Rydberg blockade on a king's graph with vacancies (53 atoms), at detuning Δ = 1

53 atoms sit on a square grid of spacing 1 (dots are empty):
  1  .  2  3  4  5  6  7
  8  9 10 11 12 13 14 15
 16 17 18 19  .  . 20 21
 22 23 24 25 26 27 28 29
 30 31 32 33 34  .  . 35
 36 37 38 39 40  . 41  .
  . 42 43 44 45 46 47 48
  .  . 49 50 51  . 52 53
A radius of 1.6 blockades 150 pairs. No such pair may be doubly excited. In units of half the Rabi frequency, H = −Σ σˣᵢ − Δk on the allowed configurations, where k counts excited atoms and Δ = 1. Bound the lowest energy E₀.

Bounds, including those on Hψ/ψ, ⟨k⟩ and the cliques' levels, are rounded outwards (lower ones down, upper ones up). Widths come from the printed bounds.

Keeping the blockade only inside the cliques {1,8,9}, {2,3,10,11}, {4,5,12,13}, {6,7,14,15}, {16,17,22,23}, {18,19,24,25}, {20,21,28,29}, {26,27,34}, {30,31,36,37}, {32,33,38,39}, {35,41}, {40,46}, {42,43,49}, {44,45,50,51}, {47,48,52,53} enlarges the space, which can only lower the energy. Each clique is then a superatom whose drive grows as √size, with lowest level −(1 + √(1 + 4×4))/2 > −2.562, −(1 + √(1 + 4×3))/2 > −2.303 and −(1 + √(1 + 4×2))/2 = −2, so E₀ ≥ −10×2.562 − 3×2.303 − 2×2 = −36.529. Keeping it inside the larger parts {1…26} and {27…53}, with 14,030 and 22,812 states, certified diagonalization gives E₀ ≥ −16.040 − 16.699 = −32.739.

Off-diagonal elements are ≤ 0, so E₀ ≥ min Hψ/ψ for any ψ > 0 (Barta). The N(k) configurations with k excitations leave at most F(k) atoms free to be excited. Take ψ = 0.7ᵏ. Then Hψ/ψ (last column) is lowest for an excited set that leaves the most free:
k | N | F | −k/0.7 − k − 0.7F ≥
0 | 1 | 53 | −37.1
1 | 53 | 50 | −37.43
2 | 1228 | 46 | −37.06
3 | 16,422 | 43 | −37.39
4 | 140,981 | 40 | −37.72
5 | 817,904 | 37 | −38.05
6 | 3,289,598 | 33 | −37.68
7 | 9,268,776 | 29 | −37.3
8 | 18,296,968 | 26 | −37.63
9 | 25,100,850 | 23 | −37.96
10 | 23,554,784 | 20 | −38.29
11 | 14,743,833 | 16 | −37.92
12 | 5,913,951 | 12 | −37.55
13 | 1,420,323 | 8 | −37.18
14 | 179,392 | 4 | −36.8
15 | 8644 | 0 | −36.43
So this ψ gives E₀ ≥ −38.29. From above, ψ = 0.7ᵏ weights the rows by N×0.49ᵏ ≈ 1, 26.0, 295, 1932, 8127, 23,104, 45,532, 62,863, 60,806, 40,875, 18,795, 5765, 1133, 133, 8.25, 0.195. The unrounded weights give ⟨k⟩ ≥ 7.382, so E₀ ≤ −(1 + 2/0.7)⟨k⟩ ≤ −28.47.

Now let ψ be any function of k. Barta gives E₀ ≥ −37.82 if every ratio r(k) = ψ(k+1)/ψ(k) has F(k)r(k) ≤ 37.82 − k − k/r(k−1). Rounding each down:
  r(0) = 37.82/53 → 0.7135
  r(1) = (37.82 − 1 − 1/0.7135)/50 → 0.7083
  r(2) = (37.82 − 2 − 2/0.7083)/46 → 0.7173
  r(3) = (37.82 − 3 − 3/0.7173)/43 → 0.7125
  then 0.7051, 0.6953, 0.7027, 0.7192, 0.719, 0.7088, 0.6855, 0.6733, 0.6664, 0.664, 0.6839
and finally 37.82 − 15 − 15/0.6839 ≈ 0.89 ≥ 0. This is a tridiagonal eigenproblem with squared off-diagonals (k+1)F(k) = 53, 100, 138, 172, 200, 222, 231, 232, 234, 230, 220, 192, 156, 112, 60. Rayleigh's upper bound replaces F(k) by its mean (k+1)N(k+1)/N(k), giving 53, 92.7, 120, 137, 145, 145, 138, 126, 111, 93.8, 75.7, 57.8, 40.6, 24.8, 10.8.

Barta's and Rayleigh's bounds, each optimized separately, with parameters counted after symmetry and widths relative to the 13.54 that driving provably gains below −15:
  ψ(k), from the two tridiagonal eigenvalues (15 parameters): [−37.82, −28.54], 69%
The larger parts do better from below, and narrow that to [−32.739, −28.54], 31%.

Elsewhere ψ(k) gives [−11.27, −10.15] at Δ = −4, [−28.95, −22.28] at Δ = 0, [−48.30, −37.36] at Δ = 2 and [−302.98, −300.54] at Δ = 20. For large Δ the ends approach −15Δ − 60/Δ and −15Δ − 10.8/Δ.